A Jastrow factor for the transverse-field Ising model on a tree of five sites

Each site has a spin ½ with Pauli matrices X, Y, Z, and a string is a product of these. Enclose the lowest eigenvalue E₀ of
  (a) H = −2Z₁Z₂ − 2Z₂Z₃ − Z₂Z₄ − Z₄Z₅ − 3X₁ − X₂ − 3X₃ − 2X₄ − X₅
  (b) H = Z₁Z₂ + Z₂Z₃ + 3Z₂Z₄ + Z₄Z₅ − 2X₁ − 3X₂ − 2X₃ − 2X₄ − X₅

Bounds are rounded outwards (lower ones down, upper ones up). Percentages come from the rounded numbers as printed.

(a) Call a bond broken if its ZZ term is positive, and let ψ be the product of a factor x for each broken bond. No off-diagonal element of H is positive, so the least value of Hψ/ψ is a lower bound (Barta). Flipping a spin multiplies ψ by x for each of its bonds that breaks, and by 1/x for each that heals. Divide the size of each ZZ coupling into shares for its first and second site. Then Hψ/ψ is a sum over sites of a field term, the coefficient of X times those factors, and a bond term, the shares of the broken bonds minus those of the others. Each site can be minimized separately. Take
bond | x | shares of its two sites
1–2 | 3/5 | 3/2, 1/2
2–3 | 3/5 | 1/2, 3/2
2–4 | 4/5 | 1/2, 1/2
4–5 | 2/3 | 3/4, 1/4
Each line names a site's bonds, and gives its field term plus its bond term for every pattern, in binary order with 1 for broken (00, 01, 10, 11 for two bonds):
  sites 1 (1–2) and 3 (2–3), x = (3/5), shares (3/2): −9/5 − 3/2, −5 + 3/2; least −7/2
  site 2 (1–2, 2–3, 2–4), x = (3/5, 3/5, 4/5), shares (1/2, 1/2, 1/2): −36/125 − 3/2, −9/20 − 1/2, −4/5 − 1/2, −5/4 + 1/2, −4/5 − 1/2, −5/4 + 1/2, −20/9 + 1/2, −125/36 + 3/2; least −71/36
  site 4 (2–4, 4–5), x = (4/5, 2/3), shares (1/2, 3/4): −16/15 − 5/4, −12/5 + 1/4, −5/3 − 1/4, −15/4 + 5/4; least −5/2
  site 5 (4–5), x = (2/3), shares (1/4): −2/3 − 1/4, −3/2 + 1/4; least −5/4
So E₀ ≥ −7/2 − 71/36 − 7/2 − 5/2 − 5/4 = −229/18 ≥ −12.7223.

For an upper bound, start from the state with X₁ = X₂ = X₃ = X₄ = X₅ = 1. With c = cos θ and s = sin θ, U = exp(iθG/2) has U†PU = cP + i·sPG if P anticommutes with G. Apply U in turn for
  G = Y₁Z₂, c₁ = 15/17, s₁ = 8/17
  G = Z₂Y₃, c₂ = 15/17, s₂ = 8/17
  G = Z₂Y₄, c₃ = 12/13, s₃ = 5/13
  G = Z₄Y₅, c₄ = 12/13, s₄ = 5/13
Only products of the fixed strings have nonzero means in the starting state, so ⟨Z₁Z₂⟩ = s₁ = 8/17, ⟨Z₂Z₃⟩ = s₂ = 8/17, ⟨Z₂Z₄⟩ = s₃ = 5/13, ⟨Z₄Z₅⟩ = s₄ = 5/13, ⟨X₁⟩ = c₁ = 15/17, ⟨X₂⟩ = c₁c₂c₃ = 2700/3757, ⟨X₃⟩ = c₂ = 15/17, ⟨X₄⟩ = c₃c₄ = 144/169, ⟨X₅⟩ = c₄ = 12/13. This gives ⟨H⟩ = −2·(8/17) − 2·(8/17) − 5/13 − 5/13 − 3·(15/17) − 2700/3757 − 3·(15/17) − 2·(144/169) − 12/13 ≤ −11.2915.

Hence −12.7223 ≤ E₀ ≤ −11.2915, a gap of 13% of the trial energy's depth below the spectrum's mean (at 0). Numerically (uncertified) E₀ ≈ −11.3194, so the lower bound has 98% of the slack.

(b) Take
bond | x | shares of its two sites
1–2 | 4/5 | 1/2, 1/2
2–3 | 4/5 | 1/2, 1/2
2–4 | 2/3 | 7/4, 5/4
4–5 | 2/3 | 1/2, 1/2
The site terms are
  sites 1 (1–2) and 3 (2–3), x = (4/5), shares (1/2): −8/5 − 1/2, −5/2 + 1/2; least −21/10
  site 2 (1–2, 2–3, 2–4), x = (4/5, 4/5, 2/3), shares (1/2, 1/2, 7/4): −32/25 − 11/4, −72/25 + 3/4, −2 − 7/4, −9/2 + 7/4, −2 − 7/4, −9/2 + 7/4, −25/8 − 3/4, −225/32 + 11/4; least −137/32
  site 4 (2–4, 4–5), x = (2/3, 2/3), shares (5/4, 1/2): −8/9 − 7/4, −2 − 3/4, −2 + 3/4, −9/2 + 7/4; least −11/4
  site 5 (4–5), x = (2/3), shares (1/2): −2/3 − 1/2, −3/2 + 1/2; least −7/6
So E₀ ≥ −21/10 − 137/32 − 21/10 − 11/4 − 7/6 = −5951/480 ≥ −12.3980.

For an upper bound, start from the state with X₁ = X₂ = X₃ = X₄ = X₅ = 1. Apply U in turn for
  G = Y₂Z₄, c₁ = 15/17, s₁ = −8/17
  G = Z₄Y₅, c₂ = 12/13, s₂ = −5/13
  G = Z₂Y₃, c₃ = 40/41, s₃ = −9/41
  G = Y₁Z₂, c₄ = 40/41, s₄ = −9/41
Then ⟨Z₁Z₂⟩ = s₄ = −9/41, ⟨Z₂Z₃⟩ = s₃ = −9/41, ⟨Z₂Z₄⟩ = s₁ = −8/17, ⟨Z₄Z₅⟩ = s₂ = −5/13, ⟨X₁⟩ = c₄ = 40/41, ⟨X₂⟩ = c₁c₃c₄ = 24000/28577, ⟨X₃⟩ = c₃ = 40/41, ⟨X₄⟩ = c₁c₂ = 180/221, ⟨X₅⟩ = c₂ = 12/13. This gives ⟨H⟩ = −9/41 − 9/41 + 3·(−8/17) − 5/13 − 2·(40/41) − 3·(24000/28577) − 2·(40/41) − 2·(180/221) − 12/13 ≤ −11.2093.

Hence −12.3980 ≤ E₀ ≤ −11.2093, a gap of 11% of the trial energy's depth below the spectrum's mean (at 0). Numerically E₀ ≈ −11.2727, so the lower bound has 95% of the slack.